Lower bounds from smaller clusters, for a negative biexciton with hole mass 10 and electron mass 1

Five point charges move in continuous three-dimensional space, with H = Σ pᵢ²/2mᵢ + Σᵢ<ⱼ qᵢqⱼ/rᵢⱼ and ħ = 1. Particles 1 to 5 have charges +1, +1, −1, −1, −1 and masses 10, 10, 1, 1, 1. E is the bottom of the spectrum, at zero total momentum. No exclusion principle is imposed, as if identical particles were bosons or all had different internal states. Labels such as 13 name groups of particles. Bound E by splitting H.

Bounds are rounded outwards (lower ones down, upper ones up). Gaps, and percentages of them, come from the printed numbers.

If H is split into pieces, E is at least the sum of their ground energies. An attraction −g/r with kinetic energy νk²/2, where the momentum k is conjugate to the separation, has the ground energy −g²/(2ν). An isolated pair has ν = 1/mᵢ + 1/mⱼ:
attracting pairs | g | ν | energy alone
13, 14, 15, 23, 24, 25 | 1 | 1.1 | −5/11

Drop the repulsions (12, 34, 35, 45) and divide each particle's kinetic energy equally among its attractions. Rounded down, the pairs get ν₁₃ = ν₁₄ = ν₁₅ = ν₂₃ = ν₂₄ = ν₂₅ = 8/15, so E ≥ −½[6 × 1/(8/15)] = −5.6250. Tuning the shares was found to gain under 1%.

At zero total momentum p₁ can be eliminated, and any combination Σcₙpₙ with cⱼ − cᵢ = 1 (and c₁ = 0) is conjugate to the separation of i and j. A semidefinite program picks
k₁₃ = 0.224p₂ + p₃ + 0.133p₄ + 0.133p₅, ν₁₃ = 0.664
k₁₄ = 0.224p₂ + 0.133p₃ + p₄ + 0.133p₅, ν₁₄ = 0.664
k₁₅ = 0.224p₂ + 0.133p₃ + 0.133p₄ + p₅, ν₁₅ = 0.664
k₂₃ = −0.224p₂ + 0.776p₃ − 0.091p₄ − 0.091p₅, ν₂₃ = 0.664
k₂₄ = −0.224p₂ − 0.091p₃ + 0.776p₄ − 0.091p₅, ν₂₄ = 0.664
k₂₅ = −0.224p₂ − 0.091p₃ − 0.091p₄ + 0.776p₅, ν₂₅ = 0.664
To three decimals, Σνk² is 0.2p₂² + 1.098p₃² + 1.098p₄² + 1.098p₅² + 0.2p₂·p₃ + 0.2p₂·p₄ + 0.2p₂·p₅ + 0.2p₃·p₄ + 0.2p₃·p₅ + 0.2p₄·p₅, and twice the kinetic energy is 0.2p₂² + 1.1p₃² + 1.1p₄² + 1.1p₅² + 0.2p₂·p₃ + 0.2p₂·p₄ + 0.2p₂·p₅ + 0.2p₃·p₄ + 0.2p₃·p₅ + 0.2p₄·p₅. Unrounded, the latter minus the former is positive semidefinite. So E ≥ −½[6 × 1/0.664] ≥ −4.5181.

A triple can also keep part of a repulsion. Each takes a positive part of the kinetic form, which fixes its three ν (rounded here, with their shares of the isolated values; the rest of each is spent in triples that lack that pair). Its energy is at least inf (hφ)/φ for its Hamiltonian h and any φ > 0 (Barta). Here log φ is a polynomial of 255 terms in compactified distances, and Bernstein expansions verify the infimum. With optimized shares:
134 (and likewise 135, 145, 234, 235, 245): potential −0.365/r₁₃ − 0.365/r₁₄ + 0.5/r₃₄, with ν₁₃ = 0.2702 (25%), ν₁₄ = 0.2702 (25%), ν₃₄ = 0.1319 (6.6%). Its pair 13 alone would have −0.2465, and the triple is above −0.24712.
123 (and likewise 124, 125): potential −0.27/r₁₃ − 0.27/r₂₃ + (1/3)/r₁₂, with ν₁₃ = 0.2691 (24%), ν₂₃ = 0.2691 (24%), ν₁₂ < 0.0001. Its pair 13 alone would have −0.1355, and the triple is above −0.13745.
So E ≥ −6 × 0.24712 − 3 × 0.13745 ≥ −1.8951.

From above, 300 correlated Gaussians give E ≤ −1.0625, in ball arithmetic. Relative to that energy:
pieces | E ≥ | gap | seconds
pairs, equal shares | −5.6250 | 429% | –
pairs, mixed momenta | −4.5181 | 325% | 0.02
triples | −1.8951 | 78% | 40
Thus −1.8951 ≤ E ≤ −1.0625, from the row for triples. Triples close 76% of the gap that pairs leave.

The rest is uncertified. The triples' own trial energies add up to −1.8855, so up to about 1.2% of their gap comes from bounding them, and the rest from the splitting. With the repulsions dropped, the best triples would give about −4.32. In the Gaussian state the repulsion is 0.532 (12) and 1.13 (34, 35, 45), or 48% of the pairs' gap of 3.4556. Each triple's mean in that state exceeds its bound. The last column is the loss, relative to |E|, of the best splitting without that triple and its copies.
triple | mean | excess, over all copies | loss without it
134 (×6) | −0.13685 | 0.66162 | 94%
123 (×3) | −0.08049 | 0.17088 | 38%

The relaxations' optimal ⟨1/r⟩, beside the Gaussian state's:
pairs | coupling | pairs' optimum | triples' optimum | Gaussians
12 | +1 | dropped | 0.28 | 0.532
13, 14, 15, 23, 24, 25 | −1 | 1.51 | 0.67 | 0.632
34, 35, 45 | +1 | dropped | under 0.003 | 0.378